Gap at charge neutrality of a Dirac cone in a rectangular superlattice with plane group p2mg

In the infinite plane, H = σ·p + U + mσz with p = −i∇ and

U = −0.2 C₁
m = 0.3 + 0.1 C₂
C₁ = cos y
C₂ = sin x sin 2y

The coordinates are the phases of the reciprocal basis vectors b₁ and b₂, the second anticlockwise of the first, and energies are in units of ħ|b₁| times the cone's velocity. Reciprocal vectors G = (h, j) have integer entries, and |G|² = h² + 0.75j². Number the bands in order as …, −1, 1, …, continuing from the bare cones. Bound Δ = min E₁(k) − max E₋₁(k).

Bounds, including those on ‖W‖ and |k| below, are rounded outwards (lower ones down, upper ones up). Percentages and bounds on Δ come from the printed numbers.

Subdivision bounds the two entries of W = U + mσz: 0.04 ≤ 0.3 − 0.2 C₁ + 0.1 C₂ ≤ 0.56 and −0.56 ≤ −0.3 − 0.2 C₁ − 0.1 C₂ ≤ −0.04. So ‖W‖ ≤ 0.56.

H has no lowest level, so a truncated matrix A gives no bound by itself. In the window |E| < 0.74, and for |k| ≤ 0.662, an omitted wave keeps a margin d = |G| − 0.662 − 0.56 − 0.74. If every d is positive, the omitted block of H − E has an inverse between ±1/d, even while W is being switched on. So by the Schur complement, with N states kept, bands −1 and 1 lie between levels N/2 and N/2 + 1 of A − R and the same levels of A + R, where R = Σ W|p⟩⟨p|W/d over the omitted states. A bound counts only if it falls inside the window. Where a coarse search puts the edges:

states | least d | E₋₁ at Γ, in A | certified | E₁ at Γ, in A | certified
18 | (√3 − 0.662) − 1.3 ≈ −0.23 | −0.2846 | no bound | 0.2846 | no bound
42 | (√6.75 − 0.662) − 1.3 ≈ 0.64 | −0.28398 | [−0.28403, −0.28393] | 0.28398 | [0.28393, 0.28403]

In A, E₋₁ is too low with 18 states, and E₁ is too high with 18 states. The lattice's symmetries, with the spin turned to match and time reversed for each reflection, leave 1/4 of the zone, a quadrilateral with corners Γ = (0, 0), Y = (0, 1/2), X = (1/2, 0) and S = (1/2, 1/2).

k | bare cones | E₋₁ | E₁
Γ | 0, 0 | [−0.285, −0.283] | [0.283, 0.285]
Y | −0.43, 0.43 | [−0.466, −0.463] | [0.463, 0.466]
X | −0.50, 0.50 | [−0.554, −0.551] | [0.551, 0.554]
S | −0.66, 0.66 | [−0.637, −0.633] | [0.633, 0.637]

A is affine in k. On a triangle, the top Ritz value of A + R in the centre's states up to band −1 is convex, and so greatest at a corner. Six triangles give E₋₁ ≤ −0.241:

corners | top Ritz value there
Γ, (0, 1/4), (1/4, 1/4) | −0.246, −0.336, −0.391
Γ, (1/4, 0), (1/4, 1/4) | −0.241, −0.354, −0.397
(0, 1/4), Y, (1/4, 1/4) | −0.342, −0.449, −0.385
(1/4, 0), X, (1/4, 1/4) | −0.360, −0.534, −0.392
(1/4, 1/4), Y, S | −0.410, −0.410, −0.591
(1/4, 1/4), X, S | −0.408, −0.506, −0.608

For E₁, add to A − R a large multiple of the projector on the centre's states up to band −1. By its rank, the least eigenvalue is still at most the level that bounds E₁. That is concave, and so least at a corner. Six triangles give E₁ ≥ 0.241:

corners | least eigenvalue there
Γ, (0, 1/4), (1/4, 1/4) | 0.245, 0.336, 0.390
Γ, (1/4, 0), (1/4, 1/4) | 0.241, 0.354, 0.396
(0, 1/4), Y, (1/4, 1/4) | 0.342, 0.449, 0.384
(1/4, 0), X, (1/4, 1/4) | 0.360, 0.534, 0.392
(1/4, 1/4), Y, S | 0.410, 0.409, 0.590
(1/4, 1/4), X, S | 0.408, 0.505, 0.607

Conversely, E₋₁ ≥ −0.28403 at Γ and E₁ ≤ 0.28403 there too, so Δ ≤ 0.56806. The slack is the distance to that, as a share of its size. Now bisect the worst cell repeatedly, each half keeping its parent's bound if that is better.

triangles | max E₋₁ ≤ | min E₁ ≥ | Δ ≥ | slack | time
6 + 6 | −0.241 | 0.241 | 0.482 | 15% | 37 ms
24 + 24 | −0.28382 | 0.28382 | 0.56764 | 0.074% | 0.2 s

So 0.56764 ≤ Δ ≤ 0.56806. Discarding the cells whose bounds rule them out puts the maximum within 0.016 of Γ and the minimum within 0.016 of Γ, up to symmetry.